Which solvable potential comes closest to a sum of two powers?

In the continuum in three dimensions, H = −∇² + V(r) (ħ = 1, mass ½), with V(r) = r² − 4/√r. With n radial nodes, bound the levels (n = 0, ℓ = 3), (n = 0, ℓ = 4), (n = 3, ℓ = 0) and (n = 2, ℓ = 3) by pointwise comparison with solvable potentials. Errors, in brackets, are relative to the kinetic energy.

Bounds are rounded outwards (lower ones down, upper ones up). Errors and the gap come from the printed numbers.

Let U be V plus the centrifugal term. If U − W ≥ c everywhere, min–max puts each level above c plus W's level, and U − W ≤ c puts it below. Each c is proved in interval arithmetic, for rounded parameters. Only some of the forms tried are listed. On each side the last is the best, leaving aside any that barely improves on a simpler one. Errors are measured from the middle of the node count's interval.

For n = 0, ℓ = 3, U = r² − 4/√r + 12/r², and a validated node count gives 6.1196 < E < 6.1197, with a kinetic energy near 4.88.
- The pseudoharmonic form, W = s(s − 1)/r² + b²r², has the level b(4n + 2s + 1). With s = 3.64 and b = 1: W = 9.6096/r² + r² and U − W ≥ −2.2437, tightest at r ≈ 1.8. Adding 1·8.28 ≈ 8.2800 gives E ≥ 6.036 (1.7%).
- The Pöschl–Teller form, W = α²s(s − 1)/sinh²(αr) − α²b(b + 1) sech²(αr), has the level −α²(b − s − 2n)² if b > s + 2n. With α = 0.11, s = 3.84 and b = 89.4: W = 0.13195776/sinh²(0.11r) − 97.789296 sech²(0.11r) and U − W ≥ 94.68783, tightest at r ≈ 1.4. Adding −(0.11·85.56)² ≈ −88.5782 gives E ≥ 6.109 (0.22%).
- Oscillator, with s = 4 and b = 1.08: W = 12/r² + 1.1664r² and U − W ≤ −3.493, tightest at r ≈ 2.0. Adding 1.08·9 ≈ 9.720 gives E ≤ 6.23 (2.3%).
- The trigonometric Rosen–Morse form, W = s(s − 1)α²/sin²(αr) − bα cot(αr), has the level −b²/(2n + 2s)² + α²(n + s)² inside a wall at π/α. With α = 0.59, s = 4.92 and b = 13.5: W = 6.71359584/sin²(0.59r) − 7.965 cot(0.59r) and U − W ≤ −0.37, tightest at r ≈ 1.5 and 2.5. Adding 2.9028² − (13.5/9.84)² ≈ 6.5440 gives E ≤ 6.174 (1.1%).
- From above, the search found no gain from moving s away from 4 in the oscillator form.
The gap is 1.3%. This is how far the two best curves lie from U:
r | 1.1 | 1.5 | 2 | 2.5 | 3
probability inside r | 3% | 16% | 54% | 86% | 98%
Pöschl–Teller, below | 0.028 | 0.001 | 0.006 | 0.002 | 0.035
trigonometric Rosen–Morse, above | 0.196 | 0.004 | 0.030 | 0.00005 | 0.201

For n = 0, ℓ = 4, U = r² − 4/√r + 20/r², and a validated node count gives 8.2867 < E < 8.2868, with a kinetic energy near 5.85.
- Pseudoharmonic, with s = 4.66 and b = 1: W = 17.0556/r² + r² and U − W ≥ −2.0931, tightest at r ≈ 2.1. Adding 1·10.32 ≈ 10.3200 gives E ≥ 8.226 (1.0%).
- Pöschl–Teller, with α = 0.08, s = 4.84 and b = 165: W = 0.11894784/sinh²(0.08r) − 175.296 sech²(0.08r) and U − W ≥ 172.4442, tightest at r ≈ 1.7. Adding −(0.08·160.16)² ≈ −164.1678 gives E ≥ 8.276 (0.18%).
- Oscillator, with s = 5 and b = 1.06: W = 20/r² + 1.1236r² and U − W ≤ −3.2913, tightest at r ≈ 2.3. Adding 1.06·11 ≈ 11.6600 gives E ≤ 8.369 (1.4%).
- Trigonometric Rosen–Morse, with α = 0.54, s = 6.03 and b = 16.8: W = 8.84449044/sin²(0.54r) − 9.072 cot(0.54r) and U − W ≤ −0.3296, tightest at r ≈ 2.6. Adding 3.2562² − (16.8/12.06)² ≈ 8.6623 gives E ≤ 8.333 (0.79%).

For n = 3, ℓ = 0, U = r² − 4/√r, and a validated node count gives 11.891 < E < 11.892, with a kinetic energy near 7.90.
- Pseudoharmonic, with s = 0.64 and b = 1: W = −0.2304/r² + r² and U − W ≥ −4.894, tightest at r ≈ 0.38. Adding 1·14.28 ≈ 14.280 gives E ≥ 9.38 (32%).
- Pöschl–Teller, with α = 0.19, s = 0.8 and b = 35.3: W = −0.005776/sinh²(0.19r) − 46.258179 sech²(0.19r) and U − W ≥ 40.65, tightest at r ≈ 0.30 and 3.2. Adding −(0.19·28.5)² ≈ −29.322 gives E ≥ 11.32 (7.2%).
- Trigonometric Rosen–Morse, with α = 0.67, s = 1.9 and b = 8.25: W = 0.767619/sin²(0.67r) − 5.5275 cot(0.67r) and U − W ≤ 3.378, tightest at r ≈ 0.50 and 3.3. Adding 3.283² − (8.25/9.8)² ≈ 10.069 gives E ≤ 13.45 (20%).
- Oscillator, with s = 1 and b = 1.04: W = 1.0816r² and U − W ≤ −3.029, tightest at r ≈ 2.7. Adding 1.04·15 ≈ 15.600 gives E ≤ 12.58 (8.7%).

For n = 2, ℓ = 3, U = r² − 4/√r + 12/r², and a validated node count gives 14.3490 < E < 14.3491, with a kinetic energy near 8.84.
- Pseudoharmonic, with s = 3.64 and b = 1: W = 9.6096/r² + r² and U − W ≥ −2.244, tightest at r ≈ 1.8. Adding 1·16.28 ≈ 16.280 gives E ≥ 14.03 (3.6%).
- Pöschl–Teller, with α = 0.074, s = 3.84 and b = 194: W = 0.0597190656/sinh²(0.074r) − 207.15708 sech²(0.074r) and U − W ≥ 204.0797, tightest at r ≈ 3.6. Adding −(0.074·186.16)² ≈ −189.7738 gives E ≥ 14.305 (0.50%).
- Trigonometric Rosen–Morse, with α = 0.51, s = 5.24 and b = 19.6: W = 5.77879776/sin²(0.51r) − 9.996 cot(0.51r) and U − W ≤ 2.866, tightest at r ≈ 1.2 and 3.5. Adding 3.6924² − (19.6/14.48)² ≈ 11.802 gives E ≤ 14.67 (3.6%).
- Oscillator, with s = 4 and b = 1.04: W = 12/r² + 1.0816r² and U − W ≤ −3.029, tightest at r ≈ 2.7. Adding 1.04·17 ≈ 17.680 gives E ≤ 14.66 (3.5%).

By these comparisons, the step from (n = 0, ℓ = 4) up to (n = 3, ℓ = 0) is between 2.9 and 4.4, which proves their order.